Stretching zero-point energy of 4-methyloxetan-2-one

Consider the 6 bonds to hydrogen of 4-methyloxetan-2-one (SMILES CC1CC(=O)O1), leaving out all other motion: 1 is C–H (1.101 Å, a = 1.93 Å⁻¹); 2 is C–H (1.102 Å, a = 1.93 Å⁻¹); 3 is C–H (1.101 Å, a = 1.93 Å⁻¹); 4 is C–H (1.102 Å, a = 1.96 Å⁻¹); 5 is C–H (1.099 Å, a = 1.93 Å⁻¹); 6 is C–H (1.100 Å, a = 1.93 Å⁻¹). With Δrᵢ a bond's extension and aᵢ its Morse parameter, let xᵢ = aᵢΔrᵢ ∈ ℝ, pᵢ = −i∂/∂xᵢ and yᵢ = 1 − exp(−xᵢ). Wilson's kinetic matrix and B3LYP/def2-SVP force constants, rounded and without couplings under 0.4%, give symmetric matrices g and f. In cm⁻¹, H = p·gp + y·fy, with

p·gp = 67.5(p₁² + p₂² + p₃² + p₅² + p₆²) + 69.7p₄² − 3.3(p₁p₂ + p₁p₃ + p₂p₃) − 3.5p₅p₆,
y·fy = 36000y₁² + 35700y₂² + 35800y₃² + 34200y₄² + 36300y₅² + 36100y₆² + 340y₅y₆.

Bound its lowest eigenvalue E. All claims are about this model, not about experiment.

Bounds, including any figure marked "at least", are rounded outwards (lower ones down, upper ones up); within lower bounds, ε and d·η/2 are rounded up, and the bonds' energies down. The percentages below come from the printed numbers.

Uncoupled, each bond would be a Morse oscillator with energy √(gᵢᵢfᵢᵢ) − gᵢᵢ/4, in all 1541.9707 + 1535.4619 + 1537.6346 + 1526.5115 + 1548.4524 + 1544.1343 = 9234.1654. Since |2gᵢⱼpᵢpⱼ| ≤ ε(gᵢᵢpᵢ² + gⱼⱼpⱼ²) for ε = |gᵢⱼ|/√(gᵢᵢgⱼⱼ), and likewise for f, paying for the cross terms leaves the shares (0.95, 0.95, 0.95, 1, 0.974, 0.974) of the gᵢᵢ and (1, 1, 1, 1, 0.995, 0.995) of the fᵢᵢ. So E ≥ 1503.34 + 1496.99 + 1499.11 + 1526.51 + 1524.54 + 1520.28 = 9070.77, and with one quantum in bond 2 the next level is at least 11968.59.

Completing a square with any vector field F(x) gives p·gp ≥ div F − F·g⁻¹F. Take F = N(y − η) for a matrix N with diagonal d, so that div F = Σdᵢ(1 − yᵢ), and put η = f⁻¹d/2. What remains is a quadratic form, and

E ≥ tr N − d·η/2 whenever f − Nᵀg⁻¹N ⪰ 0.

For N = diag(1520.3, 1513.9, 1516, 1543.9, 1548.5, 1544.2) that matrix has the pivots 1720, 1280, 0.613, 1.62, 752, 3.78, and E ≥ 9186.8 − 98.45. The choice N = √(gf) makes the matrix vanish. Its trace is half the sum of the harmonic frequencies 3033.2, 3087.9, 3092.5, 3144.4, 3152.3, 3159.4, which before their rounding is at least 9334.8930. It has d = (1558.61, 1552.10, 1554.27, 1543.94, 1565.14, 1560.83) and η = (0.0216, 0.0217, 0.0217, 0.0226, 0.0215, 0.0215), whose unrounded values give d·η/2 ≤ 101.6191.

From above, take the product of exp(−bᵢ(1 − mᵢ)xᵢ + bᵢyᵢ), with b = (23.09, 23, 23.03, 22.15, 23.19, 23.13) and means ⟨y⟩ = m = (0.0217, 0.0217, 0.0217, 0.0226, 0.0215, 0.0215). Its energy is 4566.35 (kinetic) + 4566.26 (variances) + 101.71 (m·fm). Ritz's method multiplies it by polynomials in y. Each distance below is to the best opposite bound, 9233.281822 or 9233.281824, relative to the anharmonic correction 101.6191.

method | bound | distance | time
N diagonal | ≥ 9088.35 | 143% | 30 ms
N on bonds that meet (14 entries) | ≥ 9233.2739 | 0.0078% | 20 ms
N full (36 entries) | ≥ 9233.2739 | 0.0078% | 10 ms
degree 0 (1 function) | ≤ 9234.4 | 1.1% | 30 ms
degree 2 (28 functions) | ≤ 9233.298 | 0.016% | 40 ms
degree 4 (210 functions) | ≤ 9233.281844 | 2.2×10⁻⁵% | 50 ms
degree 6 (924 functions) | ≤ 9233.281824 | 2.0×10⁻⁶% | 80 ms

Temple's inequality, with the variance 0.001346 at degree 6 and the next level's bound 11968.59, gives E ≥ 9233.281822. That beats the full N. So 9233.281822 ≤ E ≤ 9233.281824 for 4-methyloxetan-2-one, and the uncoupled value is too high by at least 0.88.

Forcing some entries of N to zero, and maximizing its trace again, shows what the 5 kinds of pair with the largest |NᵢⱼNⱼᵢ| are worth; the loss is the fall in the lower bound. Couplings are relative to the geometric mean of the diagonal, and the correlation of the y's is the Ritz state's.

pairs | bonds | in g | in f | correlation | loss
(1,3) | C–H, C–H | −0.024 | 0 | −0.012 | 37
(1,2) | C–H, C–H | −0.024 | 0 | −0.012 | 37
(2,3) | C–H, C–H | −0.024 | 0 | −0.012 | 37
(5,6) | C–H, C–H | −0.026 | 0.005 | −0.015 | 32
(1,4) | C–H, C–H | 0 | 0 | 0.000 | <0.3

For other masses, recalculate the full N, and the Ritz value at degree 6 with b and m adapted to the new g. A deuteron on bond 1 makes g₁₁ = 36.37 and 8826.1976 ≤ E ≤ 8826.2066. A deuteron on bond 2 makes g₂₂ = 36.37 and 8827.9293 ≤ E ≤ 8827.9383. A deuteron on bond 3 makes g₃₃ = 36.37 and 8827.3513 ≤ E ≤ 8827.3603. A deuteron on bond 4 makes g₄₄ = 37.6 and 8831.3466 ≤ E ≤ 8831.3545. A deuteron on bond 5 makes g₅₅ = 36.37 and 8824.5383 ≤ E ≤ 8824.5468. A deuteron on bond 6 makes g₆₆ = 36.37 and 8825.6870 ≤ E ≤ 8825.6955. In this model deuterium therefore prefers bond 5 (C–H), by at least 1.1 cm⁻¹.

Gaps and ratios use the printed bounds unless stated. Intermediate decimals and uncertified values are each rounded from full precision. The final lower bound is from Temple's inequality.